A sum of squares for five Pauli strings on five qubits

Each site has a spin ½ with Pauli matrices X, Y, Z, and a string is a product of these. Enclose the lowest eigenvalue E₀ of
  (a) H = −Z₁ + 2X₁Z₃ + 2Z₂Z₄ − X₂Y₅ + 2Z₄X₅
  (b) H = −3Z₁ + 2X₁Z₃ − Z₂Z₄ + 3X₂Y₅ − 3Z₄X₅
  (c) H = −Z₁ + X₁Z₃ − Z₂Z₄ − X₂Y₅ − Z₄X₅

Bounds are rounded outwards (lower ones down, upper ones up). Unless stated otherwise, percentages come from the rounded numbers as printed.

(a) Giving each term its own lowest eigenvalue, E₀ ≥ −8. The aim is to write the energy as a constant plus squares A†A, whose means cannot be negative. In A†A, two strings with real coefficients leave a cross term only if they commute, and a relative factor i reverses that. Take
  A₁ = 2 + 2X₁Z₃ + iY₁Z₃
    A₁†A₁ = 9 + 8X₁Z₃ − 4Z₁
  A₂ = 2 + 4Z₄X₅ − iX₂Z₄Z₅ + 2Z₂X₅
    A₂†A₂ = 25 + 16Z₄X₅ + 8Z₂X₅ − 8X₂Y₅ + 16Z₂Z₄
Let W = 2A₁†A₁ + A₂†A₂, and compare it with the energy term by term:
operator | coefficient in W | in 8H
Z₁ | 2·(−4) = −8 | −8
X₁Z₃ | 2·8 = 16 | 16
Z₂Z₄ | 16 | 16
X₂Y₅ | −8 | −8
Z₄X₅ | 16 | 16
Z₂X₅ | 8 | 0
1 | 2·9 + 25 = 43 | 0
So 8H = W − 43 − 8Z₂X₅. As ⟨W⟩ ≥ 0 and no string's mean exceeds 1 in size, E₀ ≥ (−43 − 8)/8 = −51/8 = −6.375.

For an upper bound, start from the uniform mixture with X₁Z₃ = Z₂Z₄ = Z₄X₅ = −1. With c = cos θ and s = sin θ, U = exp(iθG/2) has U†PU = cP + i·sPG if P anticommutes with G. Apply U in turn for
  G = Y₁Z₃, c₁ = 15/17, s₁ = −8/17
  G = Y₂Z₄Y₅, c₂ = 24/25, s₂ = 7/25
Only products of the fixed strings have nonzero means in the starting state, so ⟨Z₁⟩ = −s₁ = 8/17, ⟨X₁Z₃⟩ = −c₁ = −15/17, ⟨Z₂Z₄⟩ = ⟨Z₄X₅⟩ = −c₂ = −24/25, ⟨X₂Y₅⟩ = s₂ = 7/25. This gives ⟨H⟩ = −8/17 + 2·(−15/17) + 2·(−24/25) − 7/25 + 2·(−24/25) = −2701/425 ≤ −6.3552.

Hence −6.375 ≤ E₀ ≤ −6.3552, a gap of 0.31% of the trial energy's depth below the spectrum's mean (at 0). Numerically (uncertified) E₀ ≈ −6.3592, so the lower bound has 80% of the slack. Of the unrounded lower bound's slack in the ground state, in shares rounded to add up, the squares in turn hold 88%, 12%, and the leftover terms 0%.

(b) Term by term, E₀ ≥ −12. Take
  A₁ = 2Z₁ + 3X₁Z₃ + 4iY₁Z₃
    A₁†A₁ = 29 + 16X₁Z₃ − 24Z₁
  A₂ = 3 − 5Z₄X₅ − 3iX₂Z₄Z₅ + Z₂X₅
    A₂†A₂ = 44 − 30Z₄X₅ + 6Z₂X₅ + 30X₂Y₅ − 10Z₂Z₄
Let W = 5A₁†A₁ + 4A₂†A₂:
operator | in W | in 40H
Z₁ | 5·(−24) = −120 | −120
X₁Z₃ | 5·16 = 80 | 80
Z₂Z₄ | 4·(−10) = −40 | −40
X₂Y₅ | 4·30 = 120 | 120
Z₄X₅ | 4·(−30) = −120 | −120
Z₂X₅ | 4·6 = 24 | 0
1 | 5·29 + 4·44 = 321 | 0
So 40H = W − 321 − 24Z₂X₅. Thus E₀ ≥ (−321 − 24)/40 = −69/8 = −8.625.

For an upper bound, take these blocks side by side (unnormalized, with Z = 1 on ↑):
  3|↑↑⟩ − |↓↑⟩ on sites 1 and 3, with ⟨Z₁⟩ = 4/5, ⟨X₁Z₃⟩ = −3/5
  3|↑↑↑⟩ + 3|↑↑↓⟩ + i|↓↑↑⟩ − i|↓↑↓⟩ on sites 2, 4 and 5, with ⟨X₂Y₅⟩ = −3/5, ⟨Z₂Z₄⟩ = ⟨Z₄X₅⟩ = 4/5
A term's mean is the product of its parts' means in the blocks. This gives ⟨H⟩ = −3·(4/5) + 2·(−3/5) − 4/5 + 3·(−3/5) − 3·(4/5) = −43/5 = −8.6.

Hence −8.625 ≤ E₀ ≤ −8.6, a gap of 0.29% of the trial energy's depth below the spectrum's mean (at 0). Numerically E₀ ≈ −8.6056, so the lower bound has 78% of the slack. The squares hold 100%, 0%, and the leftover terms 0%.

(c) Term by term, E₀ ≥ −5. Take
  A₁ = 9 − 4Z₂Z₄ − 4X₂Y₅ − 4Z₄X₅
    A₁² = 129 − 72Z₂Z₄ − 72X₂Y₅ − 72Z₄X₅ + 32Z₂X₅
  A₂ = 3X₁ + 2Z₃ + 2iY₁
    A₂†A₂ = 17 + 12X₁Z₃ − 12Z₁
Let W = A₁² + 6A₂†A₂:
operator | in W | in 72H
Z₁ | 6·(−12) = −72 | −72
X₁Z₃ | 6·12 = 72 | 72
Z₂Z₄ | −72 | −72
X₂Y₅ | −72 | −72
Z₄X₅ | −72 | −72
Z₂X₅ | 32 | 0
1 | 129 + 6·17 = 231 | 0
So 72H = W − 231 − 32Z₂X₅. Thus E₀ ≥ (−231 − 32)/72 = −263/72 ≥ −3.6528.

For an upper bound, take these blocks side by side:
  5|↑↑⟩ − 2|↓↑⟩ on sites 1 and 3, with ⟨Z₁⟩ = 21/29, ⟨X₁Z₃⟩ = −20/29
  4|↑↑↑⟩ + 4|↑↑↓⟩ − i|↓↑↑⟩ + i|↓↑↓⟩ on sites 2, 4 and 5, with ⟨X₂Y₅⟩ = 8/17, ⟨Z₂Z₄⟩ = ⟨Z₄X₅⟩ = 15/17
This gives ⟨H⟩ = −21/29 − 20/29 − 15/17 − 8/17 − 15/17 = −1799/493 ≤ −3.6490.

Hence −3.6528 ≤ E₀ ≤ −3.6490, a gap of 0.10% of the trial energy's depth below the spectrum's mean (at 0). Numerically E₀ ≈ −3.65028, so the lower bound has 66% of the slack. The squares hold 2%, 98%, and the leftover terms 0%.